Metropolis dynamics of binary sequences without 101 or 1111

Each site of an infinite chain holds 0 or 1. There may be no string 101 and no string 1111. All allowed configurations have equal weight. Each site flips at the rate min(1, new weight/old weight). Bound the generator's gap Δ in equilibrium.

All bounds are rounded outwards (lower ones down, upper ones up). The percentage width comes from the printed bounds, as does the percentage after “at least”, which is rounded down.

Minus the generator is H = Σhᵢ, where hᵢ flips site i (the dot), and is a projector times the sum g of its two rates:
context | 0 → 1 | 1 → 0 | g
000·000 000·001 000·100 000·110 001·000 001·001 011·000 011·001 100·000 100·001 100·100 100·110 | 1 | 1 | 2
Elsewhere its value is forced.
The moves connect all fillings of 3 or more sites, so only constants are invariant.

On 2 free sites (in parentheses) between fixed ones, the nonzero blocks of H are
000(00,01,10,11)000 (and 3 more with this spectrum): [[2,−1,−1,0], [−1,2,0,−1], [−1,0,2,−1], [0,−1,−1,2]], eigenvalues 0, 2 (×2), 4
000(00,10)010 (and 19 more with this spectrum): [[1,−1], [−1,1]], eigenvalues 0, 2
000(00,01,11)100 (and 3 more with this spectrum): [[1,−1,0], [−1,2,−1], [0,−1,1]], eigenvalues 0, 1, 3

On 3 free sites, the nonzero blocks of H are
000(000,001,010,011,100,110,111)000 (and 3 more with this spectrum): [[3,−1,−1,0,−1,0,0], [−1,2,0,−1,0,0,0], [−1,0,3,−1,0,−1,0], [0,−1,−1,3,0,0,−1], [−1,0,0,0,2,−1,0], [0,0,−1,0,−1,3,−1], [0,0,0,−1,0,−1,2]], characteristic polynomial x(x² − 5x + 5)²(x² − 8x + 14), eigenvalues 0, (5 − √5)/2 (×2), 4 − √2, (5 + √5)/2 (×2), 4 + √2
000(000,010,100,110)010 (and 7 more with this spectrum): [[2,−1,−1,0], [−1,2,0,−1], [−1,0,2,−1], [0,−1,−1,2]], eigenvalues 0, 2 (×2), 4
000(000,001,011,100)100 (and 3 more with this spectrum): [[2,−1,0,−1], [−1,2,−1,0], [0,−1,1,0], [−1,0,0,1]], characteristic polynomial x(x − 2)(x² − 4x + 2), eigenvalues 0, 2 − √2, 2, 2 + √2
000(000,001,100)110 (and 11 more with this spectrum): [[2,−1,−1], [−1,1,0], [−1,0,1]], eigenvalues 0, 1, 3
000(000,100)111 (and 15 more with this spectrum): [[1,−1], [−1,1]], eigenvalues 0, 2

The transfer matrix on 000, 001, 010, 011, 100, 110, 111 is [[1,1,0,0,0,0,0], [0,0,1,1,0,0,0], [0,0,0,0,1,0,0], [0,0,0,0,0,1,1], [1,1,0,0,0,0,0], [0,0,0,0,1,0,0], [0,0,0,0,0,1,0]]. From x²(x⁵ − x⁴ − x² − x − 1) = 0 its top eigenvalue is 1.685, with left vector (1, 1, 0.5934, 0.5934, 0.6851, 0.5611, 0.3522) and right (1, 0.6851, 0.5934, 0.5611, 1, 0.5934, 0.3522). Unrounded, these give P(0000) = 0.169, P(0001) = 0.116, P(0010) = 0.100, P(0011) = 0.0948, P(0100) = 0.100, P(0110) = 0.0595, P(0111) = 0.0353, P(1000) = 0.116, P(1001) = 0.0793, P(1100) = 0.0948, P(1110) = 0.0353.

Upper bounds. A test function Σₓe^(ikx)uₓ gives Δ ≤ f/S, its Dirichlet form over its variance, per site. Below, [w] is 1 where the string w occurs and 0 elsewhere. For u = [0] at k = π/2, f sums probability × rate × |change|² over one direction of each move that contributes: 0(1→0) 0.195 × 1 × 1; 1(1→0)0 0.0948 × 1 × 1. S is the Fourier sum of the covariances at all distances, and both come from unrounded values. The best few distinct bounds from each length of string, with k the best multiple of π/2 or π/3 for each u:
u | mean | covariance at distance 0, 1, … | k | S | f | Δ ≤
[0] | 0.675 | 0.219, 0.0244, −0.0704 | π/2 | 0.400 | 0.290 | 0.725
[00] | 0.480 | 0.250, 0.0545, −0.0612 | π/2 | 0.380 | 0.390 | 1.03
[11] | 0.130 | 0.113, 0.0184, −0.0169 | π/3 | 0.185 | 0.190 | 1.03
[001] | 0.195 | 0.157, −0.0380, −0.0380 | π/2 | 0.263 | 0.290 | 1.11
[011] | 0.0948 | 0.0858, −0.00899, −0.00899 | π/3 | 0.101 | 0.154 | 1.53
[0011] | 0.0948 | 0.0858, −0.00899, −0.00899, −0.00899 | π/3 | 0.101 | 0.154 | 1.53
Optimizing u on 4, 5, 6, 7, 9 sites (4, 7, 13, 22, 60 parameters, 0.1 s) gives Δ ≤ 0.576, 0.564, 0.5539, 0.5536, 0.5534 at k = 7π/16.

Lower bounds. Let εₘ be the least nonzero level of m consecutive terms with the worst fixed boundary. Terms more than 3 apart commute, so their products are ≥ 0, and ‖h‖ ≤ 2. Squaring the block and adding its translates, as Knabe did, then gives Δ ≥ (mεₘ − 3² × 2)/(m − 3), which no length below makes positive. More flexibly, a semidefinite program makes Σᵢⱼhᵢhⱼ/(m − |i − j|) − γΣhᵢ/m + Y⊗1 − 1⊗Y ≥ 0 on the block, where Y acts on the excited states of m − 1 terms, within each class of strings that they connect. Over all translates Y cancels and only distant products are missing, so H² ≥ γH and Δ ≥ γ.
m | largest matrix | εₘ ≥ | that boundary | unknowns in Y | γ | seconds
4 | 11 | 0.5857 | 001…010 | 208 | 0.257 | 0.3
5 | 18 | 0.5857 | 001…111 | 669 | 0.445 | 0.5
6 | 31 | 0.4710 | 001…100 | 2027 | 0.531 | 3
7 | 53 | 0.5609 | 000…100 | 5991 | 0.5501 | 41
8 | 89 | 0.5336 | 001…100 | – | not run | 0.08
9 | 149 | 0.5380 | 001…100 | – | not run | 0.2

What mattered at m = 5. Each version of that inequality is limited by a worst block state (uncertified), whose products at distance 0, 1, … add up to about the best γ, in units of its energy. With Y = 0 it has 25, 9, 32, 9, 25% of its energy on successive terms (averaged over degenerate states), whereas Y forces equal shares.
version | % of its energy in the leading contexts | products by distance | γ
Y = 0 | 100·001: 32, 000·100: 25, 001·000: 25, 000·110: 9, the rest: 9 | 2.000, −0.750, −1.333, ≈0, ≈0 | none
no products beyond distance 3 | 000·110: 14, 011·000: 14, 100·001: 10, 000·100: 10, the rest: 52 | 2.000, −0.339, −1.024, −0.336 | 0.300
full | 000·110: 11, 011·000: 11, 000·100: 10, 001·000: 10, the rest: 58 | 2.000, −0.364, −0.901, −0.336, 0.046 | 0.445

So 0.5501 ≤ Δ ≤ 0.5534, a width of 0.60% of the upper bound. The level ε₉ ≤ 0.5381, with 13.5, 13.5, 9.8, 12.6, 1.2, 12.6, 9.8, 13.5, 13.5% of its energy on successive terms, lies at least 2.1% below Δ: the ends put it inside the bulk gap.